Freezing one spin at a time: a lower bound for an 11-site piece of the triangular lattice in the attractive Hubbard model

The sites, with one orbital each, lie on a triangular grid:

 1   2           3
   4   5   6   7   8
         9  10      11

The 16 nearest-neighbour bonds are 1–2, 4–5–6–7–8, 9–10, 1–4, 2–4, 2–5, 3–7, 3–8, 5–9, 6–9, 6–10, 7–10 and 8–11. The Hamiltonian is H = −t Σ hᵢⱼ + U Σ nᵢ↑nᵢ↓, where hᵢⱼ = Σσ (c†ᵢσ cⱼσ + h.c.) hops along a bond. Here t = 1 and U = −2, so energies are in units of t.

We bound E₀, the lowest energy of this finite lattice model with 10 electrons, from below using only 11×11 matrices.

Bounds are rounded outwards (lower ones down, upper ones up), unless marked “about”. Gaps and percentages come from the printed numbers.

The one-electron levels are −3.268, −2.478, −1.762, −0.414, 0, 0.648, 1 (twice), 1.386, 1.887 and 2, so 10 free electrons close a shell below a gap of 0.648. Minimizing the one-body part and the interaction separately gives about −25.84. From above, the best determinant found gives −20.926 and a Lanczos vector of spin 0 over 213,444 determinants gives E₀ ≤ −21.419, a correlation energy of 0.493.

Every multiplet has a state with five electrons of each spin. Write H = H↑ + H↓, where H↑ has the up spins' one-body terms and half of the interaction. The down electrons don't move in H↑ (a Falicov–Kimball model), so its minimum is found by freezing them on five sites, lowering those by 1, and filling the lowest five levels. H↓ has the same minimum. There are 462 patterns, in 336 symmetry classes, and all were bounded in interval arithmetic in <0.01 s. These are the lowest eight and the highest two. A bond is cut if just one of its ends holds a frozen electron.

frozen on | equivalent patterns | bonds cut | moving electrons there | energy ≥
{1, 3, 5, 10, 11} | 1 | 12 | 3.39 | −11.0393
{1, 5, 7, 10, 11} | 1 | 12 | 3.32 | −10.9730
{1, 5, 8, 10, 11} | 1 | 11 | 3.30 | −10.9620
{1, 3, 5, 7, 11} | 1 | 11 | 3.27 | −10.9505
{1, 3, 5, 8, 11} | 1 | 8 | 3.21 | −10.9347
{1, 3, 5, 6, 11} | 1 | 11 | 3.31 | −10.9131
{1, 5, 7, 8, 11} | 1 | 10 | 3.21 | −10.9042
{3, 5, 8, 10, 11} | 1 | 9 | 3.14 | −10.8929
{2, 4, 6, 8, 9} | 1 | 12 | not unique | −9.9316
{2, 4, 6, 7, 9} | 1 | 11 | not unique | −9.9087

With {1, 3, 5, 10, 11} frozen, the filled levels are −3.674, −2.893, −2.233, −1.239 and −1, and the next is 0.328. No pattern cuts more than its 12 bonds. Before rounding, the filled levels add up to the table's first energy, so E₀ ≥ 2×(−11.0393) = −22.0786. That closes 85% of the distance from −25.84 to the upper bound and leaves 134% of the correlation energy.

Nothing yet makes the frozen and the moving electrons share one density, as the two spins do at Sᶻ = 0 in any multiplet. Adding Σ wᵢ(nᵢ↑ − nᵢ↓) to H↑ and subtracting it from H↓ leaves H unchanged, and keeps the halves mirror images. A moving electron now pays wᵢ and a frozen one −wᵢ. The table gives mean densities per spin and site for the pattern above, each rounded on its own, and tuned values of w, with w₁ = 0.

equivalent sites | frozen | moving | trial state | w
1 | 1 | 0.65 | 0.57 | 0
2, 4 | 0 | 0.25 | 0.29 | 0.21
3 | 1 | 0.64 | 0.50 | 0.03
5 | 1 | 0.66 | 0.62 | −0.06
6 | 0 | 0.25 | 0.30 | 0.23
7 | 0 | 0.31 | 0.40 | 0.12
8 | 0 | 0.32 | 0.39 | 0.14
9 | 0 | 0.23 | 0.29 | 0.17
10 | 1 | 0.59 | 0.52 | 0.07
11 | 1 | 0.84 | 0.83 | −0.2

lowest patterns now | bonds cut | filled levels' sum ≥ | Σw over the pattern | energy ≥
{1, 3, 5, 6, 11} | 11 | −10.7639 | 0 | −10.7639
{1, 3, 5, 6, 8} | 11 | −10.4222 | 0.34 | −10.7622
{1, 2, 7, 8, 9} | 11 | −10.1216 | 0.64 | −10.7616
{2, 3, 7, 9, 11} | 11 | −10.4308 | 0.33 | −10.7608
{2, 3, 6, 10, 11} | 11 | −10.4193 | 0.34 | −10.7593
{2, 6, 8, 10, 11} | 10 | −10.3089 | 0.45 | −10.7589

So E₀ ≥ 2×(−10.7639) = −21.5278, and the gap shrinks by 84%, to 22% of the correlation energy. For other U and electron numbers N the same steps give:

U | N | a lowest pattern at w = 0 | bonds cut | E₀ ≥ | with tuned w | E₀ ≤ (determinant)
−4 | 10 | {1, 3, 5, 10, 11} | 12 | −29.326 | −28.614 | −26.838
0.5 | 10 | {2, 4, 6, 7, 9} | 11 | −15.012 | −14.691 | −14.627
2 | 10 | {2, 4, 6, 7, 9} | 11 | −12.863 | −11.992 | −11.046
4 | 10 | {2, 4, 6, 7, 9} | 11 | −10.679 | −9.900 | −7.686
8 | 10 | {2, 3, 4, 6, 9} | 11 | −8.029 | −7.603 | −4.963
16 | 10 | {2, 3, 4, 6, 11} | 11 | −5.925 | −5.701 | −3.299
−2 | 4 | {5, 7} | 8 | −12.813 | −12.631 | −12.372
−2 | 6 | {2, 6, 8} | 10 | −17.440 | −17.191 | −16.782
−2 | 8 | {7, 8, 9, 11} | 7 | −19.885 | −19.801 | −19.089
−2 | 12 | {1, 3, 5, 7, 9, 11} | 12 | −23.052 | −22.441 | −21.795
−2 | 14 | {1, 3, 5, 6, 9, 10, 11} | 9 | −23.378 | −23.025 | −22.263
−2 | 16 | {1, 2, 3, 4, 6, 9, 10, 11} | 9 | −23.815 | −23.395 | −22.838